Hydrogen in a spherical cavity: hypervirial bounds

In atomic units, H = −½∇² − 1/r acts in the 3D continuum region r < 0.5, with ψ = 0 at r = 0.5. Use moments of the density to locate E, the second level with ℓ = 0, and its force on the wall at r = R = 0.5, meaning −∂E/∂R at fixed potential. Levels are counted within that sector.

Bounds, including intermediate ones, are rounded outwards (lower ones down, upper ones up). Gaps come from the printed numbers.

With r = ½x and e = ½E, u = r × (radial function) obeys −u″ + Qu = eu, where Q = −1/x. Let ∫u² dx = 1 and w = u′(1)². For g(0) = 0, the commutator with g∂ + ∂g gives ⟨Dg⟩ = g(1)w, where Dg = ½g‴ + 2(e − Q)g′ − Q′g. So
  g = x: w = 2e + ⟨1/x⟩
  g = x²: w = 4e⟨x⟩ + 3
  g = x³: w = 6e⟨x²⟩ + 3 + 5⟨x⟩
  g = x⁴: w = 8e⟨x³⟩ + 12⟨x⟩ + 7⟨x²⟩
  g = x⁵: w = 10e⟨x⁴⟩ + 30⟨x²⟩ + 9⟨x³⟩
  g = x⁶: w = 12e⟨x⁵⟩ + 60⟨x³⟩ + 11⟨x⁴⟩
  g = x⁷: w = 14e⟨x⁶⟩ + 105⟨x⁴⟩ + 13⟨x⁵⟩
If Dg > 0 inside and g(1) ≤ 0, the two sides have opposite signs, so no level has that e. Dg is linear in e, so checking two energies excludes all between. The windows below are placed knowing the levels, from local-energy bounds.

g = 5x − 551x² + 2864x³ − 5211x⁴ + 3999x⁵ − 1106x⁶ has g(1) = 0 and
  x·Dg = e(10x − 2204x² + 17184x³ − 41688x⁴ + 39990x⁵ − 13272x⁶) + 5 + 6939x − 48212x² + 83493x³ − 30369x⁴ − 12166x⁵.
At e = 16 that is 5 + 7099x − 83476x² + 358437x³ − 697377x⁴ + 627674x⁵ − 212352x⁶, which stays above 0.067 on 0 < x < 1, coming closest near x = 0.25.
At e = 18 that is 5 + 7119x − 87884x² + 392805x³ − 780753x⁴ + 707654x⁵ − 238896x⁶, which stays above 0.23 on 0 < x < 1, coming closest near x = 0.75.
This excludes 16 ≤ e ≤ 18.

g = x − 8x² − 16x³ + 163x⁴ − 325x⁵ + 258x⁶ − 73x⁷ has g(1) = 0 and
  x·Dg = e(2x − 32x² − 96x³ + 1304x⁴ − 3250x⁵ + 3096x⁶ − 1022x⁷) + 1 − 72x + 1876x² − 8609x³ + 12555x⁴ − 4827x⁵ − 949x⁶.
At e = 23 that is 1 − 26x + 1140x² − 10817x³ + 42547x⁴ − 79577x⁵ + 70259x⁶ − 23506x⁷, which stays above 0.83 on 0 < x < 1, coming closest near x = 0.01.
At e = 25 that is 1 − 22x + 1076x² − 11009x³ + 45155x⁴ − 86077x⁵ + 76451x⁶ − 25550x⁷, which stays above 0.15 on 0 < x < 1, coming closest near x = 0.26.
This excludes 23 ≤ e ≤ 25.

Local-energy bounds show that the second level is the only one between e = 25 and 61, with the next Δ ≈ 49.0 higher. For each degree of g, linear programs extend chains of excluded windows inwards from those two values until the steps become small, each aimed part of the way to the known level and checked exactly. On what is left, any g with g(1) = 1 puts w between the extremes of Dg.
degree | new windows | e ≥ | e ≤ | gap/Δ | w ≥ | w ≤ | seconds
4 | 0 | 25 | 61 | 0.73 | – | – | 0.05
6 | 0 | 25 | 61 | 0.73 | – | – | 0.08
8 | 1 | 28 | 61 | 0.67 | – | – | 0.1
10 | 4 | 34 | 61 | 0.55 | – | – | 0.2
12 | 19 | 36.1 | 38.1 | 0.041 | 75.5 | 80.8 | 0.8
14 | 20 | 36.29 | 37.00 | 0.014 | 75.7 | 77.7 | 0.9
16 | 13 | 36.31 | 36.79 | 0.0098 | 75.7 | 77.1 | 0.9
The best of these give 72.62 ≤ E ≤ 73.58, and the force w/(2R³) = w/0.25 lies between 302.8 and 308.4.

The eigenfunction has e ≈ 36.336, ⟨1/x⟩ ≈ 3.1698, ⟨x⟩ ≈ 0.50117 and ⟨x²⟩ ≈ 0.32262 (uncertified), so the first relation reads w ≈ 72.672 + 3.170 ≈ 75.8.